# A lower bound for every wave function made of electron pairs in fixed orbitals: the valence electrons of gallane with its Ga–H4 bond stretched to 2.15 Å

Gallane (GaH₃, SMILES [GaH3]), with its Ga–H4 bond stretched from 1.57 to 2.15 Å. Bond lengths in Å: Ga–H2, Ga–H3 1.57. We keep 6 electrons in 7 delocalized RHF/def2-SVP orbitals, named by their main parts, and freeze the other 28. Filled in the mean field: 1 = σ(Ga–H2) + σ(Ga–H3) + σ(Ga–H4), 2 = σ(Ga–H2) − σ(Ga–H3), 3 = σ(Ga–H4). Empty: 4 = p(Ga), 5 = σ*(Ga–H4), 6 = σ*(Ga–H4) − σ*(Ga–H2) − σ*(Ga–H3), 7 = σ*(Ga–H2) − σ*(Ga–H3). Only h_pp and the Coulomb and exchange integrals are kept, as no others matter below.

H = Σ h_pq E_pq + ½ Σ (pq|rs) (E_pq E_rs − δ_qr E_ps), where E_pq = a†_p↑ a_q↑ + a†_p↓ a_q↓. It is defined by these rounded integrals, in millihartree, with h_pq = h_qp and (pq|rs) = (qp|rs) = (rs|pq). Any others are zero.
h11 = −2029, h22 = −1868, h33 = −1667, h44 = −1518, h55 = −1500, h66 = −1395, h77 = −1308
(11|11) = 367, (11|22) = 366, (11|33) = 251, (11|44) = 298, (11|55) = 283, (11|66) = 357, (11|77) = 330, (22|22) = 392, (22|33) = 224, (22|44) = 272, (22|55) = 260, (22|66) = 359, (22|77) = 338, (33|33) = 407, (33|44) = 241, (33|55) = 375, (33|66) = 234, (33|77) = 253, (44|44) = 317, (44|55) = 270, (44|66) = 282, (44|77) = 276, (55|55) = 380, (55|66) = 264, (55|77) = 284, (66|66) = 374, (66|77) = 316, (77|77) = 332
(12|12) = 134, (13|13) = 44, (14|14) = 40, (15|15) = 35, (16|16) = 53, (17|17) = 39, (23|23) = 21, (24|24) = 10, (25|25) = 24, (26|26) = 65, (27|27) = 59, (34|34) = 9, (35|35) = 103, (36|36) = 19, (37|37) = 20, (45|45) = 26, (46|46) = 21, (47|47) = 13, (56|56) = 32, (57|57) = 47, (67|67) = 57

Proved bounds are rounded outwards, the gaps between them come from the printed numbers, and a number after “at most” is rounded up. Means, estimates and other approximate numbers below are rounded one at a time, so a list of them can miss its exact total in the last digit, and one that shows as zero may just be small.

Let E be the lowest energy of 6 electrons among states in which each of these orbitals is either empty or doubly occupied (seniority zero). They include perfect pairing, the antisymmetrized geminal power and pair coupled cluster in these orbitals, so a lower bound on E limits the expectation value of H in any of those wave functions.

## Pairs as hard-core bosons

Let b_p = a_p↓ a_p↑ and N_p = b_p†b_p, which is 0 or 1. The b of different orbitals commute, and b_p b_p† = 1 − N_p. On these states
H = Σ_p (2 h_pp + (pp|pp)) N_p + Σ_{p<q} (4 (pp|qq) − 2 K_pq) N_p N_q + Σ_{p<q} K_pq (b_p†b_q + b_q†b_p),
with K_pq = (pq|pq). Count departures from the mean-field state Φ by x_i = 1 − N_i for its filled orbitals and x_a = N_a for its empty ones. Then the first two sums are
D = −6996 + 1579 x1 + 1294 x2 + 1157 x3 + 407 x4 + 728 x5 + 1110 x6 + 1164 x7 + 1196 x1x2 + 916 x1x3 − 1112 x1x4 − 1062 x1x5 − 1322 x1x6 − 1242 x1x7 + 854 x2x3 − 1068 x2x4 − 992 x2x5 − 1306 x2x6 − 1234 x2x7 − 946 x3x4 − 1294 x3x5 − 898 x3x6 − 972 x3x7 + 1028 x4x5 + 1086 x4x6 + 1078 x4x7 + 992 x5x6 + 1042 x5x7 + 1150 x6x7

## A trial state

Moving a pair from i to a raises D by some Δ. If that were the only excitation, it would have the amplitude −t, with t = K/(Δ/2 + √(Δ²/4 + K²)), and would lower the energy by K t. These are the main ones. Of the twelve excitations with a nonzero K, we keep only the ten with the largest t.

| i → a | K | Δ | t | K t |
| --- | --- | --- | --- | --- |
| 1 → 4 | 40 | 874 | 0.046 | 1.8 |
| 1 → 5 | 35 | 1245 | 0.028 | 1.0 |
| 1 → 6 | 53 | 1367 | 0.039 | 2.1 |
| 1 → 7 | 39 | 1501 | 0.026 | 1.0 |
| 2 → 4 | 10 | 633 | 0.016 | 0.2 |
| 2 → 5 | 24 | 1030 | 0.023 | 0.6 |
| 2 → 6 | 65 | 1098 | 0.059 | 3.8 |
| 2 → 7 | 59 | 1224 | 0.048 | 2.8 |
| 3 → 5 | 103 | 591 | 0.169 | 17.4 |
| 3 → 7 | 20 | 1349 | 0.015 | 0.3 |

Tuning the amplitudes numerically for the lowest energy gives
ψ = exp(−0.04 b4†b1 − 0.02 b5†b1 − 0.03 b6†b1 − 0.02 b7†b1 − 0.01 b5†b2 − 0.05 b6†b2 − 0.04 b7†b2 − 0.17 b5†b3 − 0.01 b7†b3) Φ.
Summing exactly over its 28 configurations gives ⟨x⟩ ≈ (0.003, 0.004, 0.028, 0.002, 0.029, 0.003, 0.002). D has the mean −6970.8 and the hops −53.5, both rounded up, so E ≤ −7024.3.

## A nearly linear bound on D

The squares will need a positive multiple of each x, so first get rid of most of D's products. They are large, but they are nearly those of the square of the total charge. With y_i = −x_i and y_a = x_a, the sum Σ y is zero, so we may subtract (Σ λ_p y_p)(Σ y). That takes λ_p + λ_q from the coefficient of each y_p y_q, and λ_p from that of x_p, as x² = x. If every y_p y_q had the same coefficient, taking each λ to be half of it would remove them all. In general we tune the λ numerically for the best final bound, together with the bounds on the products that remain. That tuning allows the square of any combination of the b, or of the b†, and not only the simpler squares in the next section. Tuning the λ, with general squares and nothing rounded, reaches a lower bound of about −7026.4 (computed, not proved). With
λ = (633, 563, 317, 505, 429, 581, 609),
D = −6996 + 946 x1 + 731 x2 + 840 x3 − 98 x4 + 299 x5 + 529 x6 + 555 x7 − 34 x1x3 + 26 x1x4 − 108 x1x6 − 26 x2x3 − 162 x2x6 − 62 x2x7 − 124 x3x4 − 548 x3x5 − 46 x3x7 + 94 x4x5 − 36 x4x7 − 18 x5x6 + 4 x5x7 − 40 x6x7
Keep each positive product k_ia x_i x_a whose filled and empty orbitals are joined by a hop, and drop the other positive products. Bound each negative one by its own x, using x_p (1 − x_q) ≥ 0:
−34 x1x3 ≥ −34 x1, −108 x1x6 ≥ −108 x6, −26 x2x3 ≥ −26 x2, −162 x2x6 ≥ −162 x6, −62 x2x7 ≥ −62 x7, −124 x3x4 ≥ −124 x4, −548 x3x5 ≥ −300 x3 − 248 x5, −46 x3x7 ≥ −46 x7, −36 x4x7 ≥ −36 x7, −18 x5x6 ≥ −18 x6, −40 x6x7 ≥ −40 x7
That leaves
D ≥ −6996 + 912 x1 + 705 x2 + 540 x3 − 222 x4 + 51 x5 + 241 x6 + 371 x7 + 26 x1x4

## Squares that vanish to first order

To first order in its amplitudes, a state like ψ is annihilated by B_i = b_i† + Σ_a t_ia b_a† and by B_a = b_a + Σ_i t_ia b_i. Subtract Σ z_p B_p†B_p from H. Subtract the square of b_i†b_a + t_ia too, with the weight k_ia, which uses up a kept product and costs k_ia t_ia². That removes the hop between i and a exactly if t_ia = K_ia/(z_i + z_a + k_ia). The squares of the B also contain z_p x_p + r_p (1 − x_p), where r_p = Σ_q z_q t_pq², which we round up, and the r are what lowers the bound. A hop c between two filled or two empty orbitals becomes a square when |c| (x_p + x_q) is added, so that is taken from the x too. The z should be as large as all this allows. Subtracting μ Σ y trades the filled orbitals' coefficients against the empty ones'. The numerically tuned value μ = −389 leaves room for
z = (360, 181, 115, 116, 348, 529, 649)
B1 = b1† + (40/502) b4† + (35/708) b5† + (53/889) b6† + (39/1009) b7†
B2 = b2† + (10/297) b4† + (24/529) b5† + (65/710) b6† + (59/830) b7†
B3 = b3† + (9/231) b4† + (103/463) b5† + (19/644) b6† + (20/764) b7†
B4 = b4 + (40/502) b1 + (10/297) b2 + (9/231) b3
B5 = b5 + (35/708) b1 + (24/529) b2 + (103/463) b3
B6 = b6 + (53/889) b1 + (65/710) b2 + (19/644) b3
B7 = b7 + (39/1009) b1 + (59/830) b2 + (20/764) b3

The squares' cross terms also change the hops between two filled or two empty orbitals, to c = K_pq − Σ_s z_s t_ps t_qs. The table below adds up their unrounded sizes for each orbital, and rounds up. The c are about
128.2 for 1–2, 38.2 for 1–3, 14.7 for 2–3, 23.3 for 4–5, 18.6 for 4–6, 11.3 for 4–7, 29.4 for 5–6, 45.1 for 5–7, 54.9 for 6–7

| orbital | coefficient of x, with μ | z | r | sizes of its leftover hops | what is left |
| --- | --- | --- | --- | --- | --- |
| 1 | 523 | 360 | 4.44 | 166.5 | 0.94 |
| 2 | 316 | 181 | 8.57 | 143 | 0.57 |
| 3 | 151 | 115 | 18.31 | 53 | 1.31 |
| 4 | 167 | 116 | 2.67 | 53.3 | 0.37 |
| 5 | 440 | 348 | 6.95 | 97.8 | 1.15 |
| 6 | 630 | 529 | 2.9 | 103 | 0.9 |
| 7 | 760 | 649 | 1.54 | 111.4 | 1.14 |

No leftover is negative. The terms k t² add up to at most 0.17. Hence E ≥ −6996 − 4.44 − 8.57 − 18.31 − 2.67 − 6.95 − 2.9 − 1.54 − 0.17 = −7041.55.

The lower bound is at most 17.3 below the upper bound. Evaluating each nonnegative part in ψ shows where that slack lies.

| part | slack |
| --- | --- |
| the squares for the filled orbitals | 2.9 |
| the squares for the empty orbitals | 5.1 |
| the squares for the leftover hops | 7.7 |
| the squares of the b_i†b_a + t | 0.0 |
| the products that were dropped or bounded | 1.3 |
| the leftover terms in x, and rounding | 0.1 |
| rounding of the total and of the rows above | 0.2 |

## Putting the other hops to work

A hop K between two filled or two empty orbitals was paid for by the plain square of b_p + b_q or its adjoint, which doesn't vanish on ψ. Use the square of B_p + B_q instead. It pays for part of the main hops as well, and should win back up to about K Σ_s (t_ps + t_qs)².

| hop | K | estimated gain |
| --- | --- | --- |
| 1–2 | 134 | 7.6 |
| 1–3 | 44 | 4.4 |
| 2–3 | 21 | 2.1 |
| 4–5 | 26 | 2.4 |
| 4–6 | 21 | 0.8 |
| 4–7 | 13 | 0.4 |
| 5–6 | 32 | 3.0 |
| 5–7 | 47 | 3.9 |
| 6–7 | 57 | 2.2 |

Do this for 1–2, 1–3, 2–3, 4–5, 4–6, 5–6, 5–7 and 6–7, and skip any hop whose estimate is under 5% of the largest. So subtract Σ Z_pq B_p†B_q, where the matrix Z has z on its diagonal and these K off it, and is positive definite. The amplitudes must now solve Σ_j Z_ij t_ja + Σ_b t_ib Z_ba + k_ia t_ia = K_ia, and r_p = Σ t_pq Z_qs t_sp. With μ = −387, take
z = (521, 316, 159, 151, 438, 624, 743)
B1 = b1† + 0.0547 b4† + 0.0225 b5† + 0.036 b6† + 0.0229 b7†
B2 = b2† + 0.0018 b4† + 0.0175 b5† + 0.0602 b6† + 0.0486 b7†
B3 = b3† + 0.0062 b4† + 0.1685 b5† + 0.0128 b6† + 0.0103 b7†
B4 = b4 + 0.0547 b1 + 0.0018 b2 + 0.0062 b3
B5 = b5 + 0.0225 b1 + 0.0175 b2 + 0.1685 b3
B6 = b6 + 0.036 b1 + 0.0602 b2 + 0.0128 b3
B7 = b7 + 0.0229 b1 + 0.0486 b2 + 0.0103 b3

The squares' cross terms also change the hops between two filled or two empty orbitals, to c = K_pq − Z_pq − Σ t_ps Z_su t_uq. The table below adds up their unrounded sizes for each orbital, and rounds up. The c are about
−2.8 for 1–2, −2.9 for 1–3, −3.0 for 2–3, −1.4 for 4–5, −1.6 for 4–6, 11.9 for 4–7, −1.9 for 5–6, −1.4 for 5–7, −1.8 for 6–7

| orbital | coefficient of x, with μ | z | r | sizes of its leftover hops | what is left |
| --- | --- | --- | --- | --- | --- |
| 1 | 525 | 521 | 2.22 | 5.7 | 0.52 |
| 2 | 318 | 316 | 4.64 | 5.8 | 0.84 |
| 3 | 153 | 159 | 13 | 5.9 | 1.1 |
| 4 | 165 | 151 | 1.63 | 14.9 | 0.73 |
| 5 | 438 | 438 | 5.44 | 4.7 | 0.74 |
| 6 | 628 | 624 | 2.51 | 5.3 | 1.21 |
| 7 | 758 | 743 | 1.38 | 15.2 | 1.18 |

No leftover is negative. Rounding the amplitudes leaves hops between filled and empty orbitals whose sizes add up to at most 0.25. The terms k t² add up to at most 0.08. Hence E ≥ −6996 − 2.22 − 4.64 − 13 − 1.63 − 5.44 − 2.51 − 1.38 − 0.25 − 0.08 = −7027.15.

The lower bound is at most 2.9 below the upper bound. Evaluating each nonnegative part in ψ shows where that slack lies.

| part | slack |
| --- | --- |
| the squares for the filled orbitals | 0.3 |
| the squares for the empty orbitals | 0.4 |
| the squares for the leftover hops | 0.4 |
| the squares of the b_i†b_a + t | 0.0 |
| the products that were dropped or bounded | 1.3 |
| the leftover terms in x, and rounding | 0.4 |
| rounding of the total and of the rows above | 0.1 |

## Testing a natural-orbital functional

Piris's functional PNOF7 prescribes the means of x_p x_q and b_p†b_q directly, without a wave function. Pair the orbitals as 2–6 and 3–5, and let φ_p = √(⟨x_p⟩(1 − ⟨x_p⟩)). The two orbitals of a pair are excited together, with ⟨b_i†b_a⟩ = −φ_i. Orbitals of different pairs are excited independently, and yet have ⟨b_p†b_q⟩ = −φ_p φ_q. With ⟨x⟩ = 0.005 and 0.031 for the pairs, which is near its minimum, and 0 for any other orbital, its energy is about −7019.4. That is above the proved bound, so this test doesn't rule these means out. We paired only orbitals whose t in the first table is over 0.05, and more pairs could lower that energy.

## Result

So, rounding outwards, −7027.2 ≤ E ≤ −7024.3 is proved for this Hamiltonian. The window is 2.9 millihartree wide, against the 28.3 by which the upper bound lies below the mean-field determinant. Diagonalizing in floating point gives E ≈ −7024.6, which isn't part of the proof.

# The same method for one C–H σ bond and one C≡N bond of protonated hydrogen cyanide with its C–H3 bond stretched to 2.30 Å

Protonated hydrogen cyanide (CH₂N⁺, SMILES C#[NH+]), with its C–H3 bond stretched from 1.07 to 2.30 Å. It lies along z. Bond lengths in Å: C–N 1.13. We keep 8 electrons in 8 localized RHF/cc-pVDZ orbitals, and freeze the other 6. Filled in the mean field: 1 = σ(C–N), 2 = σ(C–H3), 3 = πx(C–N), 4 = πy(C–N). Empty: 5 = σ*(C–H3), 6 = πx*(C–N), 7 = πy*(C–N), 8 = σ*(C–N). Only h_pp and the Coulomb and exchange integrals are kept, as no others matter below.

H = Σ h_pq E_pq + ½ Σ (pq|rs) (E_pq E_rs − δ_qr E_ps), where E_pq = a†_p↑ a_q↑ + a†_p↓ a_q↓. It is defined by these rounded integrals, in units of 5 millihartree, with h_pq = h_qp and (pq|rs) = (qp|rs) = (rs|pq). Any others are zero.
h11 = −1084, h22 = −686, h33 = −835, h44 = −835, h55 = −460, h66 = −752, h77 = −752, h88 = −712
(11|11) = 172, (11|22) = 76, (11|33) = 125, (11|44) = 125, (11|55) = 46, (11|66) = 114, (11|77) = 114, (11|88) = 153, (22|22) = 109, (22|33) = 69, (22|44) = 69, (22|55) = 78, (22|66) = 87, (22|77) = 87, (22|88) = 87, (33|33) = 113, (33|44) = 104, (33|55) = 43, (33|66) = 104, (33|77) = 97, (33|88) = 118, (44|44) = 113, (44|55) = 43, (44|66) = 97, (44|77) = 104, (44|88) = 118, (55|55) = 117, (55|66) = 52, (55|77) = 52, (55|88) = 52, (66|66) = 111, (66|77) = 102, (66|88) = 116, (77|77) = 111, (77|88) = 116, (88|88) = 149
(12|12) = 2, (13|13) = 19, (14|14) = 19, (15|15) = 1, (16|16) = 6, (17|17) = 6, (18|18) = 29, (23|23) = 3, (24|24) = 3, (25|25) = 22, (26|26) = 11, (27|27) = 11, (28|28) = 6, (34|34) = 5, (35|35) = 1, (36|36) = 29, (37|37) = 3, (38|38) = 7, (45|45) = 1, (46|46) = 3, (47|47) = 29, (48|48) = 7, (56|56) = 2, (57|57) = 2, (58|58) = 2, (67|67) = 4, (68|68) = 10, (78|78) = 10

Let E be the lowest energy of 8 electrons among states in which each of these orbitals is either empty or doubly occupied (seniority zero).

## Pairs as hard-core bosons

On these states
H = Σ_p (2 h_pp + (pp|pp)) N_p + Σ_{p<q} (4 (pp|qq) − 2 K_pq) N_p N_q + Σ_{p<q} K_pq (b_p†b_q + b_q†b_p),
with K_pq = (pq|pq). Count departures from the mean-field state Φ by x_i = 1 − N_i for its filled orbitals and x_a = N_a for its empty ones. Then the first two sums are
D = −4203 + 772 x1 + 423 x2 + 419 x3 + 419 x4 − 13 x5 + 117 x6 + 117 x7 + 531 x8 + 300 x1x2 + 462 x1x3 + 462 x1x4 − 182 x1x5 − 444 x1x6 − 444 x1x7 − 554 x1x8 + 270 x2x3 + 270 x2x4 − 268 x2x5 − 326 x2x6 − 326 x2x7 − 336 x2x8 + 406 x3x4 − 170 x3x5 − 358 x3x6 − 382 x3x7 − 458 x3x8 − 170 x4x5 − 382 x4x6 − 358 x4x7 − 458 x4x8 + 204 x5x6 + 204 x5x7 + 204 x5x8 + 400 x6x7 + 444 x6x8 + 444 x7x8

## A trial state

Of the 16 excitations with a nonzero K, we keep only the ten with the largest t.

| i → a | K | Δ | t | K t |
| --- | --- | --- | --- | --- |
| 1 → 8 | 29 | 749 | 0.0387 | 1.12 |
| 2 → 5 | 22 | 142 | 0.1514 | 3.33 |
| 2 → 6 | 11 | 214 | 0.051 | 0.56 |
| 2 → 7 | 11 | 214 | 0.051 | 0.56 |
| 3 → 6 | 29 | 178 | 0.159 | 4.61 |
| 3 → 7 | 3 | 154 | 0.019 | 0.06 |
| 3 → 8 | 7 | 492 | 0.014 | 0.10 |
| 4 → 6 | 3 | 154 | 0.019 | 0.06 |
| 4 → 7 | 29 | 178 | 0.159 | 4.61 |
| 4 → 8 | 7 | 492 | 0.014 | 0.10 |

Tuning the amplitudes numerically for the lowest energy gives
ψ = exp(−0.04 b8†b1 − 0.15 b5†b2 − 0.05 b6†b2 − 0.05 b7†b2 − 0.16 b6†b3 − 0.01 b7†b3 − 0.01 b8†b3 − 0.01 b6†b4 − 0.16 b7†b4 − 0.01 b8†b4) Φ.
Summing exactly over its 45 configurations gives ⟨x⟩ ≈ (0.002, 0.027, 0.025, 0.025, 0.022, 0.027, 0.027, 0.002). D has the mean −4188.686 and the hops −28.965, both rounded up, so E ≤ −4217.65.

## A nearly linear bound on D

With y_i = −x_i and y_a = x_a, the sum Σ y is zero, so we may subtract (Σ λ_p y_p)(Σ y). Tuning the λ, with general squares and nothing rounded, reaches a lower bound of about −4219.87 (computed, not proved). With
λ = (236, 100, 174, 174, −4, 208, 208, 236),
D = −4203 + 536 x1 + 323 x2 + 245 x3 + 245 x4 − 9 x5 − 91 x6 − 91 x7 + 295 x8 − 36 x1x2 + 52 x1x3 + 52 x1x4 + 50 x1x5 − 82 x1x8 − 4 x2x3 − 4 x2x4 − 172 x2x5 − 18 x2x6 − 18 x2x7 + 58 x3x4 + 24 x3x6 − 48 x3x8 + 24 x4x7 − 48 x4x8 − 28 x5x8 − 16 x6x7
Keep each positive product k_ia x_i x_a whose filled and empty orbitals are joined by a hop, and drop the other positive products. Bound each negative one by its own x, using x_p (1 − x_q) ≥ 0:
−36 x1x2 ≥ −36 x1, −82 x1x8 ≥ −82 x1, −4 x2x3 ≥ −4 x3, −4 x2x4 ≥ −4 x4, −172 x2x5 ≥ −172 x5, −18 x2x6 ≥ −9 x2 − 9 x6, −18 x2x7 ≥ −9 x2 − 9 x7, −48 x3x8 ≥ −48 x8, −48 x4x8 ≥ −48 x8, −28 x5x8 ≥ −28 x8, −16 x6x7 ≥ −8 x6 − 8 x7
That leaves
D ≥ −4203 + 418 x1 + 305 x2 + 241 x3 + 241 x4 − 181 x5 − 108 x6 − 108 x7 + 171 x8 + 50 x1x5 + 24 x3x6 + 24 x4x7

## Squares that vanish to first order

Subtract Σ z_p B_p†B_p from H. Subtract the square of b_i†b_a + t_ia too, with the weight k_ia, which uses up a kept product and costs k_ia t_ia². That removes the hop between i and a exactly if t_ia = K_ia/(z_i + z_a + k_ia). The numerically tuned value μ = −202 leaves room for
z = (179.2, 99.7, 20, 20, 21, 81.8, 81.8, 352.6)
B1 = b1† + (1/250.2) b5† + (6/261) b6† + (6/261) b7† + (29/531.8) b8†
B2 = b2† + (22/120.7) b5† + (11/181.5) b6† + (11/181.5) b7† + (6/452.3) b8†
B3 = b3† + (1/41) b5† + (29/125.8) b6† + (3/101.8) b7† + (7/372.6) b8†
B4 = b4† + (1/41) b5† + (3/101.8) b6† + (29/125.8) b7† + (7/372.6) b8†
B5 = b5 + (1/250.2) b1 + (22/120.7) b2 + (1/41) b3 + (1/41) b4
B6 = b6 + (6/261) b1 + (11/181.5) b2 + (29/125.8) b3 + (3/101.8) b4
B7 = b7 + (6/261) b1 + (11/181.5) b2 + (3/101.8) b3 + (29/125.8) b4
B8 = b8 + (29/531.8) b1 + (6/452.3) b2 + (7/372.6) b3 + (7/372.6) b4

The squares' cross terms also change the hops between two filled or two empty orbitals, to c = K_pq − Σ_s z_s t_ps t_qs. The table below adds up their unrounded sizes for each orbital, and rounds up. The c are about
1.50 for 1–2, 18.15 for 1–3, 18.15 for 1–4, 1.53 for 2–3, 1.53 for 2–4, 3.75 for 3–4, 0.76 for 5–6, 0.76 for 5–7, 1.70 for 5–8, 3.27 for 6–7, 9.60 for 6–8, 9.60 for 7–8

| orbital | coefficient of x, with μ | z | r | sizes of its leftover hops | what is left |
| --- | --- | --- | --- | --- | --- |
| 1 | 216 | 179.2 | 1.136 | 37.8 | 0.136 |
| 2 | 103 | 99.7 | 1.361 | 4.57 | 0.091 |
| 3 | 39 | 20 | 4.555 | 23.43 | 0.125 |
| 4 | 39 | 20 | 4.555 | 23.43 | 0.125 |
| 5 | 21 | 21 | 3.339 | 3.22 | 0.119 |
| 6 | 94 | 81.8 | 1.542 | 13.63 | 0.112 |
| 7 | 94 | 81.8 | 1.542 | 13.63 | 0.112 |
| 8 | 373 | 352.6 | 0.565 | 20.9 | 0.065 |

No leftover is negative. The terms k t² add up to at most 2.552. Hence E ≥ −4203 − 1.136 − 1.361 − 4.555 − 4.555 − 3.339 − 1.542 − 1.542 − 0.565 − 2.552 = −4224.147.

The lower bound is at most 6.50 below the upper bound.

| part | slack |
| --- | --- |
| the squares for the filled orbitals | 0.67 |
| the squares for the empty orbitals | 1.27 |
| the squares for the leftover hops | 2.43 |
| the squares of the b_i†b_a + t | 0.30 |
| the products that were dropped or bounded | 1.79 |
| the leftover terms in x, and rounding | 0.02 |
| rounding of the total and of the rows above | 0.02 |

## Putting the other hops to work

A hop K between two filled or two empty orbitals was paid for by the plain square of b_p + b_q or its adjoint, which doesn't vanish on ψ. Use the square of B_p + B_q instead.

| hop | K | estimated gain |
| --- | --- | --- |
| 1–2 | 2 | 0.11 |
| 1–3 | 19 | 1.39 |
| 1–4 | 19 | 1.39 |
| 2–3 | 3 | 0.41 |
| 2–4 | 3 | 0.41 |
| 3–4 | 5 | 0.69 |
| 5–6 | 2 | 0.26 |
| 5–7 | 2 | 0.26 |
| 5–8 | 2 | 0.09 |
| 6–7 | 4 | 0.61 |
| 6–8 | 10 | 0.76 |
| 7–8 | 10 | 0.76 |

Do this for 1–2, 1–3, 1–4, 2–3, 2–4, 3–4, 5–6, 5–7, 5–8, 6–7, 6–8 and 7–8. So subtract Σ Z_pq B_p†B_q, where the matrix Z has z on its diagonal and these K off it, and is positive definite. The amplitudes must now solve Σ_j Z_ij t_ja + Σ_b t_ib Z_ba + k_ia t_ia = K_ia, and r_p = Σ t_pq Z_qs t_sp. With μ = −211, take
z = (206.7, 92.9, 31.3, 31.3, 30.7, 102.4, 102.4, 381.5)
B1 = b1† + 0.0018 b5† + 0.0058 b6† + 0.0058 b7† + 0.0484 b8†
B2 = b2† + 0.1762 b5† + 0.0501 b6† + 0.0501 b7† + 0.0095 b8†
B3 = b3† + 0.0006 b5† + 0.1812 b6† + 0.0075 b7† + 0.01 b8†
B4 = b4† + 0.0006 b5† + 0.0075 b6† + 0.1812 b7† + 0.01 b8†
B5 = b5 + 0.0018 b1 + 0.1762 b2 + 0.0006 b3 + 0.0006 b4
B6 = b6 + 0.0058 b1 + 0.0501 b2 + 0.1812 b3 + 0.0075 b4
B7 = b7 + 0.0058 b1 + 0.0501 b2 + 0.0075 b3 + 0.1812 b4
B8 = b8 + 0.0484 b1 + 0.0095 b2 + 0.01 b3 + 0.01 b4

The squares' cross terms also change the hops between two filled or two empty orbitals, to c = K_pq − Z_pq − Σ t_ps Z_su t_uq. The table below adds up their unrounded sizes for each orbital, and rounds up. The c are about
−0.32 for 1–2, −0.39 for 1–3, −0.39 for 1–4, −1.14 for 2–3, −1.14 for 2–4, −0.49 for 3–4, −0.94 for 5–6, −0.94 for 5–7, −0.20 for 5–8, −0.59 for 6–7, −0.36 for 6–8, −0.36 for 7–8

| orbital | coefficient of x, with μ | z | r | sizes of its leftover hops | what is left |
| --- | --- | --- | --- | --- | --- |
| 1 | 207 | 206.7 | 0.913 | 1.11 | 0.103 |
| 2 | 94 | 92.9 | 1.619 | 2.61 | 0.109 |
| 3 | 30 | 31.3 | 3.456 | 2.03 | 0.126 |
| 4 | 30 | 31.3 | 3.456 | 2.03 | 0.126 |
| 5 | 30 | 30.7 | 2.888 | 2.08 | 0.108 |
| 6 | 103 | 102.4 | 1.383 | 1.89 | 0.093 |
| 7 | 103 | 102.4 | 1.383 | 1.89 | 0.093 |
| 8 | 382 | 381.5 | 0.54 | 0.93 | 0.11 |

No leftover is negative. Rounding the amplitudes leaves hops between filled and empty orbitals whose sizes add up to at most 0.138. The terms k t² add up to at most 1.577. Hence E ≥ −4203 − 0.913 − 1.619 − 3.456 − 3.456 − 2.888 − 1.383 − 1.383 − 0.54 − 0.138 − 1.577 = −4220.353.

The lower bound is at most 2.71 below the upper bound.

| part | slack |
| --- | --- |
| the squares for the filled orbitals | 0.19 |
| the squares for the empty orbitals | 0.24 |
| the squares for the leftover hops | 0.25 |
| the squares of the b_i†b_a + t | 0.07 |
| the products that were dropped or bounded | 1.79 |
| the leftover terms in x, and rounding | 0.17 |

## Testing a natural-orbital functional

Piris's functional PNOF7 prescribes the means of x_p x_q and b_p†b_q directly, without a wave function. Pair the orbitals as 2–5, 3–6 and 4–7, and let φ_p = √(⟨x_p⟩(1 − ⟨x_p⟩)). With ⟨x⟩ = 0.036, 0.034 and 0.034 for the pairs, which is near its minimum, and 0 for any other orbital, its energy is about −4218.29. That is above the proved bound, so this test doesn't rule these means out. We paired only orbitals whose t in the first table is over 0.05, and more pairs could lower that energy.

## Result

So, rounding outwards, −4220.36 ≤ E ≤ −4217.65 is proved for this Hamiltonian. The window is 2.71 wide (about 14 millihartree), against the 14.65 by which the upper bound lies below the mean-field determinant. Diagonalizing in floating point gives E ≈ −4217.74, which isn't part of the proof.